A quantum dot of 19 unit cubes in two layers

Layer 1:
A B C D
E F G H
I J K L

Layer 2:
· M N ·
O P Q ·
R S · ·

Layers are stacked along z, with x to the right and y up the page. Bound the lowest eigenvalue λ of the continuum −∇² in the union of A to S, with ψ = 0 on its surface. How is the kinetic energy shared between the directions?

Bounds, including the ranges in percent, are rounded outwards (lower ones down, upper ones up). Gaps and those ranges come from the printed bounds.

Enlarging the dot lowers λ, so the enclosing 4×3×2 box gives λ ≥ π²(1/16 + 1/9 + 1/4) ≥ 4.180. The ball of the same volume 19, with a radius just under 1.6554, lies lower too (Faber–Krahn), so λ ≥ π²/1.6554² ≥ 3.601. Along a wall-to-wall chord of length ℓ, the kinetic energy is at least π²/ℓ² per unit probability. Summed over the axis-parallel chords through a point, 1/ℓ² is 1/16 + 1/9 + 1/4 = 61/144 in B, C, E, F, G, I and J; 1/9 + 1/9 + 1/4 = 17/36 in P; 1/9 + 1/4 + 1/4 = 11/18 in M, O, Q and S; 1/4 + 1/4 + 1/4 = 3/4 in N and R; 1/16 + 1/9 + 1 = 169/144 in A, D, H, K and L. So λ ≥ 61π²/144 ≥ 4.180.

A plane section, which costs at least its own lowest level (certified separately), can replace two of the chords. Each cube then pays for its section and for the chord normal to it.

normal | sections and their lower bounds | a cheapest cube | λ ≥
x | BFJMPS 3.56; AEIOR, CGKNQ 4.69; DHL 10.96 | B: 3.56 + π²/16 | 4.17
y | EFGHOPQ 3.49; ABCDMN 4.48; IJKLRS 4.69 | E: 3.49 + π²/9 | 4.58
z | ABCDEFGHIJKL 1.71; MNOPQRS 3.68 | B: 1.71 + π²/4 | 4.17

The inscribed 2×2×2 box BCFGMNPQ gives λ ≤ 3π²/4 ≤ 7.403. A better trial state mixes the normalized ground states of four boxes, each extended by zero: u₁ on BCFGMNPQ (2×2×2, level 7.403), u₂ on EFIJOPRS (2×2×2, level 7.403), u₃ on ABCDEFGHIJKL (4×3×1, level 11.59) and u₄ on EFGOPQ (3×1×2, level 13.44). Where they overlap, (∫uᵢuⱼ, ∫∇uᵢ·∇uⱼ) is (0.101, −0.250) for u₁u₂; (0.412, 1.73) for u₁u₃; (0.486, 2.94) for u₁u₄ and u₂u₄; (0.291, 1.23) for u₂u₃; (0.383, 1.61) for u₃u₄. These are rounded to the safe side, and ψ = 10u₁ + 10u₂ + 3u₃ + u₄ has ∫ψ² ≥ 294.118 and ∫|∇ψ|² ≤ 1853.21, so λ ≤ 6.301.

Hersch's method gives each shared face its own number p, and adds p∫ψ² over that face to the energy on one side and −p∫ψ² on the other, which changes nothing in total. Each cube then separates into intervals with these Robin coefficients at their ends (∞ at walls), and λ is at least the lowest cube's level. The table gives each interval's two coefficients and its ground state, with rounded constants and coordinates measured within the cube, and adds up the exact levels, each rounded down.

cube | x ends: ground state | y | z | level ≥
A | (∞, −1.7): sinh(1.55x) | (−1.6, ∞): sinh(1.43(1−y)) | (∞, ∞): sin(πz) | −2.42 − 2.04 + 9.86 = 5.40
B | (1.7, 0.3): cos(1.20x − 0.96) | (−0.7, ∞): sin(0.921(1−y)) | (∞, 0.3): sin(1.74z) | 1.44 + 0.84 + 3.03 = 5.31
C | (−0.3, 2.5): sin(0.903(1−x) + 0.35) | (−0.3, ∞): sin(1.35(1−y)) | (∞, 0.1): sin(1.63z) | 0.81 + 1.82 + 2.66 = 5.29
D | (−2.5, ∞): sinh(2.46(1−x)) | (−0.3, ∞): sin(1.35(1−y)) | (∞, ∞): sin(πz) | −6.08 + 1.82 + 9.86 = 5.60
E | (∞, −0.8): sin(0.759x) | (0.4, 1.6): cos(1.23y − 0.31) | (∞, 0.4): sin(1.79z) | 0.57 + 1.51 + 3.20 = 5.28
F | (0.8, 0.6): cos(1.12x − 0.62) | (0.8, 0.7): cos(1.15y − 0.61) | (∞, 0.1): sin(1.63z) | 1.24 + 1.32 + 2.66 = 5.22
G | (−0.6, 2.5): sin(0.493(1−x) + 0.19) | (1.7, 0.3): cos(1.20y − 0.96) | (∞, 0.6): sin(1.88z) | 0.24 + 1.44 + 3.53 = 5.21
H | (−2.5, ∞): sinh(2.46(1−x)) | (1.7, 0.3): cos(1.20y − 0.96) | (∞, ∞): sin(πz) | −6.08 + 1.44 + 9.86 = 5.22
I | (∞, −0.5): sin(1.17x) | (∞, −0.4): sin(1.26y) | (∞, −0.1): sin(1.50z) | 1.35 + 1.59 + 2.26 = 5.20
J | (0.5, 1.4): cos(1.23x − 0.39) | (∞, −0.8): sin(0.759y) | (∞, 0.4): sin(1.79z) | 1.52 + 0.57 + 3.20 = 5.29
K | (−1.4, 1.6): sinh(1.39(1−x) + 1.3) | (∞, −1.7): sinh(1.55y) | (∞, ∞): sin(πz) | −1.93 − 2.42 + 9.86 = 5.51
L | (−1.6, ∞): sinh(1.43(1−x)) | (∞, −1.7): sinh(1.55y) | (∞, ∞): sin(πz) | −2.04 − 2.42 + 9.86 = 5.40
M | (∞, 0.4): sin(1.79x) | (−0.9, ∞): sin(0.542(1−y)) | (−0.3, ∞): sin(1.35(1−z)) | 3.20 + 0.29 + 1.82 = 5.31
N | (−0.4, ∞): sin(1.26(1−x)) | (−0.5, ∞): sin(1.17(1−y)) | (−0.1, ∞): sin(1.50(1−z)) | 1.59 + 1.35 + 2.26 = 5.20
O | (∞, −0.9): sin(0.542x) | (0.5, ∞): sin(1.84(1−y)) | (−0.4, ∞): sin(1.26(1−z)) | 0.29 + 3.37 + 1.59 = 5.25
P | (0.9, 0.7): cos(1.18x − 0.65) | (0.9, 0.9): cos(1.25y − 0.62) | (−0.1, ∞): sin(1.50(1−z)) | 1.40 + 1.55 + 2.26 = 5.21
Q | (−0.7, ∞): sin(0.921(1−x)) | (∞, 0.5): sin(1.84y) | (−0.6, ∞): sin(1.05(1−z)) | 0.84 + 3.37 + 1.10 = 5.31
R | (∞, −0.5): sin(1.17x) | (∞, −0.5): sin(1.17y) | (0.1, ∞): sin(1.63(1−z)) | 1.35 + 1.35 + 2.66 = 5.36
S | (0.5, ∞): sin(1.84(1−x)) | (∞, −0.9): sin(0.542y) | (−0.4, ∞): sin(1.26(1−z)) | 3.37 + 0.29 + 1.59 = 5.25

Hence λ ≥ 5.20, set by I and N, which beats the planes' 4.58. Subdividing tightens this. Each row below uses the optimal p on its grid for the lower bound, and Rayleigh–Ritz with piecewise triquadratic functions for the upper one. Graded parts grow as 1:3:5 from both ends.

parts per side | numbers p | functions | lower | upper | gap/upper | time
1 | 32 | 69 | 5.27 | 5.81 | 9.3% | 10 ms
2 equal | 356 | 851 | 5.42 | 5.72 | 5.2% | 0.1 s
4 equal | 3248 | 8199 | 5.54 | 5.69 | 2.6% | 0.9 s
4 graded | 3248 | 8199 | 5.578 | 5.678 | 1.8% | 0.8 s
6 graded | 11412 | 29339 | 5.620 | 5.672 | 0.92% | 9.4 s

Let T be the ground state's kinetic energy along one axis. Multiplying that term by t is the same as dividing lengths along the axis by √t, and the new level is at most 5.672 + (t − 1)T.

axis | t | lower | upper | hence
x | 0.64 | 5.064 | 5.145 | T ≤ 1.69
x | 1.44 | 6.15 | 6.28 | T ≥ 1.08
y | 0.64 | 5.017 | 5.102 | T ≤ 1.82
y | 1.44 | 6.22 | 6.35 | T ≥ 1.24
z | 0.64 | 4.574 | 4.667 | T ≤ 3.05
z | 1.44 | 6.74 | 6.85 | T ≥ 2.42

With 5.620 ≤ λ ≤ 5.672, T is 19% to 31% of λ along x (the best trial state has 24.9%), 21% to 33% of λ along y (the best trial state has 27.4%) and 42% to 55% of λ along z (the best trial state has 47.7%).